Testing a trial state with one node for a linear-plus-quartic potential on the line

A particle on the line has H = −d²/dx² + V with V = x⁴/4 − |x|/4 (ħ²/2m = 1). E₀ < E₁ < … are its levels among odd states. Writing ψ = xf(|x|) makes f a radial function in 3 dimensions, with ∇²f = f″ + 2f′/x and weight x². Below, x stands for |x|. The state f = (x − 4/5)φ with φ = e^(−3x/2) has as many nodes as the eigenfunction of E₁, and mean energy C. Prove or refute the claim E₁ ≤ C.

Bounds are rounded outwards (lower ones down, upper ones up), and C is rounded towards E₁. Gaps and percentages come from the rounded numbers as printed.

The variational principle covers the trial state only if it is orthogonal to the exact lowest state. Here f′/φ = 11/5 − 3x/2. Averaging over the normalized φ², ⟨xⁿ⁺¹⟩/⟨xⁿ⟩ = (n + 3)/3, so ⟨x⟩ = 1, ⟨x²⟩ = 4/3, ⟨x³⟩ = 20/9, ⟨x⁴⟩ = 40/9, ⟨x⁵⟩ = 280/27 and ⟨x⁶⟩ = 2240/81. Then
  norm = ⟨x² − 8x/5 + 16/25⟩ = 4/3 − 8/5 + 16/25 = 28/75
  kinetic = ⟨9x²/4 − 33x/5 + 121/25⟩ = 3 − 33/5 + 121/25 = 31/25
  potential = ⟨x⁶/4 − 2x⁵/5 + 4x⁴/25 − x³/4 + 2x²/5 − 4x/25⟩ = 560/81 − 112/27 + 32/45 − 5/9 + 8/15 − 4/25 = 6671/2025
so C = (31/25 + 6671/2025)/(28/75) = 4591/378 > 12.14.

The harmonic potential V₀ = 25x²/16 has levels eₙ = (5/4)(4n + 3). Since
  V − V₀ + 29/10 = x⁴/4 − 25x²/16 − x/4 + 29/10 = (1/4)(x² − 13/4)² + (1/16)(x − 2)² + 3/320 ≥ 0
min–max gives E₁ ≥ 35/4 − 29/10 = 117/20.

A second Ritz value is always an upper bound. Take φ = x² e^(−3x) and the orthogonal χ = (x − 7/6)φ. Matrix elements are taken as (g, Hh) = ∫(g′h′ + Vgh). Averaging over the normalized φ², ⟨xⁿ⁺¹⟩/⟨xⁿ⟩ = (n + 7)/6, so ⟨1/x²⟩ = 6/5, ⟨1/x⟩ = 1, ⟨x⟩ = 7/6, ⟨x²⟩ = 14/9, ⟨x³⟩ = 7/3, ⟨x⁴⟩ = 35/9, ⟨x⁵⟩ = 385/54 and ⟨x⁶⟩ = 385/27. Then
  (φ, Hφ) = ⟨x⁴/4 − x/4 + 9 − 12/x + 4/x²⟩ = 35/36 − 7/24 + 9 − 12 + 24/5 = 893/360
  (φ, Hχ) = ⟨x⁵/4 − 7x⁴/24 − x²/4 + 223x/24 − 51/2 + 20/x − 14/(3x²)⟩ = 385/216 − 245/216 − 7/18 + 1561/144 − 51/2 + 20 − 28/5 = −1/2160
  (χ, Hχ) = ⟨x⁶/4 − 7x⁵/12 + 49x⁴/144 − x³/4 + 115x²/12 − 5665x/144 + 225/4 − 91/(3x) + 49/(9x²)⟩ = 385/108 − 2695/648 + 1715/1296 − 7/12 + 805/54 − 39655/864 + 225/4 − 91/3 + 98/15 = 257/160
  ‖χ‖² = ⟨x² − 7x/3 + 49/36⟩ = 14/9 − 49/18 + 49/36 = 7/36
The Ritz values solve (E − 893/360)(E − 2313/280) = 1/907200, so E₀ ≤ 6767/1260 − √((7283/2520)² + 1/907200) < 2.49 and E₁ ≤ 6767/1260 + √((7283/2520)² + 1/907200) < 8.27. That is less than C, so the claim is true here.

So 5.85 ≤ E₁ ≤ 8.27, a gap of 50% of the spacing E₁ − E₀ (4.87). Numerically (uncertified) E₁ ≈ 6.983. On the same scale the lower bound misses it by 23%, and the upper by 26%.